Delsarte–Yudin bounds for 24 axes on ℝP³ with the long-range repulsion −√r

N = 24 undirected axes in ℝ⁴ act as classical particles. Two at an angle θ have the distance r = sin θ. (As unit quaternions they are orientations of a rigid body, and θ is half the rotation angle.) The energy E sums −√r over all 276 pairs, and E₀ is its minimum.

Bounds are rounded outwards (lower ones down, upper ones up). Gaps come from the printed bounds.

With t = cos²θ, a pair has f(t) = −(1 − t)^(1/4). The zonal polynomials of ℝP³ are P₁ = (4t − 1)/3, P₂ = (16t² − 12t + 1)/5, P₃ = (64t³ − 80t² + 24t − 1)/7, P₄ = (256t⁴ − 448t³ + 240t² − 40t + 1)/9, … By the addition theorem, each structure factor S_k = 1 + (1/12) Σ_pairs P_k(t) is a sum of squares. For h = Σ c_k P_k,
E = 288 c₀ − 12 h(1) + Σ_pairs (f − h) + 12 Σ_(k≥1) c_k S_k,
so E₀ ≥ 288 c₀ − 12 h(1) if h ≤ f and c₁, c₂, … ≥ 0.

Where should h touch f? The uniform moments are ⟨t^j⟩ = 1/4, 1/8, 5/64, 7/128, … If S₁ to S_m vanished, a particle's 23 partners would have Σ t^j = 24⟨t^j⟩ − 1 = 5, 2, 7/8, 5/16, … up to j = m. Rule m, the Gauss or Radau quadrature for these sums, puts w partners at each root t of a polynomial. As f's derivatives are nonnegative, its Hermite interpolant there is an h ≤ f. Each has c_k ≥ 0, and proves E₀ ≥ 12 Σ w f. The last column is the rule's own 1 + Σ w P_(m+1)(t), which no real configuration can make negative. All entries are calculated from the unrounded t and w.
m | polynomial | t (w) | f(t) | lower bound | S_(m+1)
1 | 23t − 5 | 5/23 (23) | −0.9406 | −259.60 | −2.9
2 | t(5t − 2) | 0 (10.5), 2/5 (12.5) | −1.000, −0.8801 | −258.017 | −0.69
3 | 56t² − 27t + 1 | 0.040 (12.86), 0.442 (10.14) | −0.9897, −0.8644 | −257.9120 | 2.1
At m = 4, the rule has a root outside (0, 1). Rule 3 has S₅ = 1.9, S₆ = −0.93, S₇ = 2.0, S₈ = 1.0, S₉ = 1.3.

For an explicit h of degree 3, round the nodes to 0.05, 0.05, 0.45, 0.45 (doubled where h is tangent). Calculated unrounded and shown to 6 decimals, f's divided differences are
order 0: −0.987259, −0.987259, −0.861174, −0.861174
order 1: 0.259805, 0.315213, 0.391443
order 2: 0.138519, 0.190575
order 3: 0.130139
h = −0.987259 + 0.259805(t − 0.05) + 0.138519(t − 0.05)² + 0.130139(t − 0.05)²(t − 0.45)
= −1.000049 + 0.252135t + 0.066942t² + 0.130139t³
= −0.91848 + 0.281659 P₁ + 0.071755 P₂ + 0.014234 P₃.
Here f − h = (t − 0.05)²(t − 0.45)² f⁽⁴⁾(ξ)/24 ≥ 0, h(1) = −0.550832 and E₀ ≥ −257.913.

Rule 3 violates S₆ ≥ 0. Linear programs go further, with h ≤ f proved in interval arithmetic.
degree | k > 3 held at S_k ≈ 0 | nearest shells t (w) with w ≥ 0.01, uncertified | lower bound | next S_k ≤ −0.002 (k ≤ 16) | seconds
6 | 6 | 0 (5.71), 0.087 (7.61), 0.448 (9.68) | −257.90723 | – | 0.05

The best of 1000 numerical descents has, numerically, the same distances around every particle. Its pairs lie at t = 0 (×60), 0.033 (×48), 1/8 (×48), 3/8 (×48), 0.467 (×48), 1/2 (×24), where f = −1.000, −0.9915, −0.9672, −0.8891, −0.8546, −0.8409 (at the unrounded t). Its verified energy gives −257.90723 ≤ E₀ ≤ −257.89985. Random positions average −252.626, so the correlation energy (the amount that the upper bound saves) is 5.274. Relative to the correlation energy, the gap is 32% at degree 1, 2.2% at 2, 0.23% at 3 and 0.14% at 6.

Of the remaining gap of 0.00738, Σ (f − h) supplies 71.8% (all shares are uncertified, and from unrounded values). Here the trial's pairs are assigned to the relaxed optimum's nearest shell in t:
r | partners, relaxed | partners, trial | share of gap
0.743 | 9.68 | 10 | 64.1%
0.955 | 7.61 | 4 | 4.0%
1.000 | 5.71 | 9 | 3.7%
The S_k supply 28.2%. Forbidding P_k at degree 6 adds the last column to the relative gap. A 0 means zero within the solvers' tolerance.
k | c_k | relaxed S_k | trial S_k | share of gap | loss
1 | 0.282 | 0 | 0 | 0% | 299%
2 | 0.0718 | 0 | 0 | 0% | 30%
3 | 0.0144 | 0 | 0 | 0% | 1.8%
4 | 0 | 2.2 | 2.3 | 0% | 0
5 | 0 | 1.4 | 1.1 | 0% | 0
6 | 0.000500 | 0 | 0.35 | 28.2% | 0.089%

No slack term can exceed the gap, so a ground state has every r ≥ 0.53 (by interval bounds on the last f − h; the trial's least is 0.707) and S₁ ≤ 0.00738/(12c₁) ≤ 0.0022.